Order of two Bloch levels at A in a tetragonal lattice with space group P4/nmm

A particle in the infinite continuum has H = −∇² + V, with

V = 0.1 C₁ − 0.05 C₂
C₁ = cos z
C₂ = sin x sin z + sin y sin z

The coordinates are the phases bᵢ·r of the cell's reciprocal basis, so ∇² = ∂x² + ∂y² + 0.25∂z², with energies in units of ħ²b₁²/2m. Reciprocal vectors G = (h, j, l) have integer entries, and |G|² = h² + j² + 0.25l².

At Bloch vector k = (1/2, 1/2, 1/2), sector A is even under (x, y, z) → (x + π, y + π, −z) and (−y + π, −x + π, z), and odd under (y, x, z). Sector B is even under (x + π, y + π, −z), and odd under (−y + π, −x + π, z) and (−x, −y, −z). Bound their lowest levels, E_A and E_B, and Δ = E_B − E_A.

Bounds are rounded outwards (lower ones down, upper ones up). Percentages and bounds on Δ come from the printed numbers.

Term by term V ≥ −(0.1×1 + 0.05×2) = −0.2, and subdividing the cell proves V ≥ v = −0.142.

Sector A has symmetrized waves of kinetic energy 0.5625, 1.0625, 2.0625, …, of which six are needed.

function | kinetic energy t | mean square
f₁ = sin(x/2 − y/2) cos(z/2) | 0.5625 | 1/4
f₂ = sin(x/2 − y/2) cos(3z/2) | 1.0625 | 1/4
f₃ = sin(x/2 − y/2) cos(5z/2) | 2.0625 | 1/4
f₄ = cos(3x/2 − y/2) sin(z/2) − cos(x/2 − 3y/2) sin(z/2) | 2.5625 | 1/2
f₅ = cos(3x/2 − y/2) sin(3z/2) − cos(x/2 − 3y/2) sin(3z/2) | 3.0625 | 1/2
f₆ = cos(3x/2 − y/2) sin(5z/2) − cos(x/2 − 3y/2) sin(5z/2) | 4.0625 | 1/2

C₁f₁ = (1/2) f₁ + (1/2) f₂
C₂f₁ = −(1/4) f₄ − (1/4) f₅
Vf₁ = 0.05 f₁ + 0.05 f₂ + 0.0125 f₄ + 0.0125 f₅
C₁f₂ = (1/2) f₁ + (1/2) f₃
C₂f₂ = (1/4) f₄ − (1/4) f₆
Vf₂ = 0.05 f₁ + 0.05 f₃ − 0.0125 f₄ + 0.0125 f₆

So f₁ has energy θ = 0.5625 + 0.05 = 0.6125, and squared couplings (after normalization) w₂ = 0.05² = 0.0025, w₄ = 0.0125²×2 = 0.0003125 and w₅ = 0.0125²×2 = 0.0003125. Orthogonal to f₁ and f₂, H ≥ t + v ≥ 2.0625 − 0.142 = 1.9205. So E = 0.6066 is a lower bound if the Schur complement of H − E on f₁ and f₂ is nonnegative. Each other function lowers that by at most the product of its couplings over t + v − E, which leaves 1/4 × [[a, b], [b, c]], with
a = 0.0059 − 0.0003125/1.8139 − 0.0003125/2.3139 ≥ 0.00559
c = 0.4559 − 0.0025/1.3139 − 0.0003125/1.8139 − 0.0003125/3.3139 ≥ 0.45373
|b| = |0.05 + 0.0003125/1.8139| ≤ 0.05018
As a > 0 and ac ≥ b², E_A ≥ 0.6066. From above, f₁ + u f₂ has energy (0.6125 + 0.1 u + 1.0625 u²)/(1 + u²), and u = −0.11 gives E_A ≤ 0.6071.

Sector B starts at t = 0.5625, 1.0625, 2.0625, …, of which six are needed.

function | t | mean square
g₁ = cos(x/2 + y/2) sin(z/2) | 0.5625 | 1/4
g₂ = cos(x/2 + y/2) sin(3z/2) | 1.0625 | 1/4
g₃ = cos(x/2 + y/2) sin(5z/2) | 2.0625 | 1/4
g₄ = sin(3x/2 + y/2) cos(z/2) + sin(x/2 + 3y/2) cos(z/2) | 2.5625 | 1/2
g₅ = sin(3x/2 + y/2) cos(3z/2) + sin(x/2 + 3y/2) cos(3z/2) | 3.0625 | 1/2
g₆ = sin(3x/2 + y/2) cos(5z/2) + sin(x/2 + 3y/2) cos(5z/2) | 4.0625 | 1/2

C₁g₁ = −(1/2) g₁ + (1/2) g₂
C₂g₁ = (1/4) g₄ − (1/4) g₅
Vg₁ = −0.05 g₁ + 0.05 g₂ − 0.0125 g₄ + 0.0125 g₅
C₁g₂ = (1/2) g₁ + (1/2) g₃
C₂g₂ = (1/4) g₄ − (1/4) g₆
Vg₂ = 0.05 g₁ + 0.05 g₃ − 0.0125 g₄ + 0.0125 g₆

Here θ = 0.5625 − 0.05 = 0.5125, and w₂ = 0.05² = 0.0025, w₄ = 0.0125²×2 = 0.0003125 and w₅ = 0.0125²×2 = 0.0003125. Keeping g₁ and g₂, with E = 0.5077 below 2.0625 − 0.142:
a = 0.0048 − 0.0003125/1.9128 − 0.0003125/2.4128 ≥ 0.0045
c = 0.5548 − 0.0025/1.4128 − 0.0003125/1.9128 − 0.0003125/3.4128 ≥ 0.55277
|b| = |0.05 − 0.0003125/1.9128| ≤ 0.04984
As a > 0 and ac ≥ b², E_B ≥ 0.5077. From above, g₁ + u g₂ has energy (0.5125 + 0.1 u + 1.0625 u²)/(1 + u²), and u = −0.09 gives E_B ≤ 0.5080.

So far −0.0994 ≤ Δ ≤ −0.0986, which already puts B lower. Now let P project on a sector's n functions of least kinetic energy, listed above or not. Ritz's upper bound ignores the rest. Schur's lower bound keeps the couplings to them, but lowers V to −0.142 among them. Aronszajn's lowers W = V + 0.142 ≥ 0 to WP(PWP)⁻¹PW, and also bounds the second level, which Temple's inequality needs.

sector | n | Ritz (upper) | Schur | Aronszajn | Temple | (upper − best lower)/splitting | time
A | 1 | 0.6125 | 0.6042 | 0.6046 | 0.6029 | 8.0% | 4 ms
A | 3 | 0.60700 | 0.60664 | 0.60664 | 0.60548 | 0.36% | 4 ms
A | 7 | 0.6066735 | 0.6066718 | 0.6066718 | 0.6066615 | 0.0017% | 5 ms
B | 1 | 0.5125 | 0.5061 | 0.5065 | 0.5054 | 6.1% | 5 ms
B | 3 | 0.50798 | 0.50771 | 0.50771 | 0.50695 | 0.27% | 4 ms
B | 7 | 0.5077307 | 0.5077294 | 0.5077294 | 0.5077235 | 0.0013% | 4 ms

Hence −0.0989441 ≤ Δ ≤ −0.0989411, and B is lower. Among all the levels at this k (uncertified), E_A is shared by bands 5 and 6 and E_B is shared by bands 3 and 4.

First-order perturbation theory gives Δ = −0.1. Second order gives 0.6125 − 0.0025/0.5 − 0.0003125/2 − 0.0003125/2.5 ≈ 0.607219 for A, which is provably too high, by about 0.55% of |Δ|. For B it gives 0.5125 − 0.0025/0.5 − 0.0003125/2 − 0.0003125/2.5 ≈ 0.507219, which is provably too low, by about 0.52% of |Δ|.

Against E_A ≈ 0.6066719 (from a more precise calculation), at n = 3 the Ritz value, 0.6069909, is 0.0003190 too high and the Schur bound, 0.6066474, is 0.0000245 too low. The omitted part of the state has mean kinetic energy 2.7 and mean potential 0.01 (uncertified), where the bound assumes −0.142. Giving every omitted function the least of their kinetic energies, 2.5625, makes the Schur bound 0.6066099, which multiplies its error by 2.5. Using the floor −0.2 instead makes the Schur bound 0.6066370, which multiplies its error by 1.4.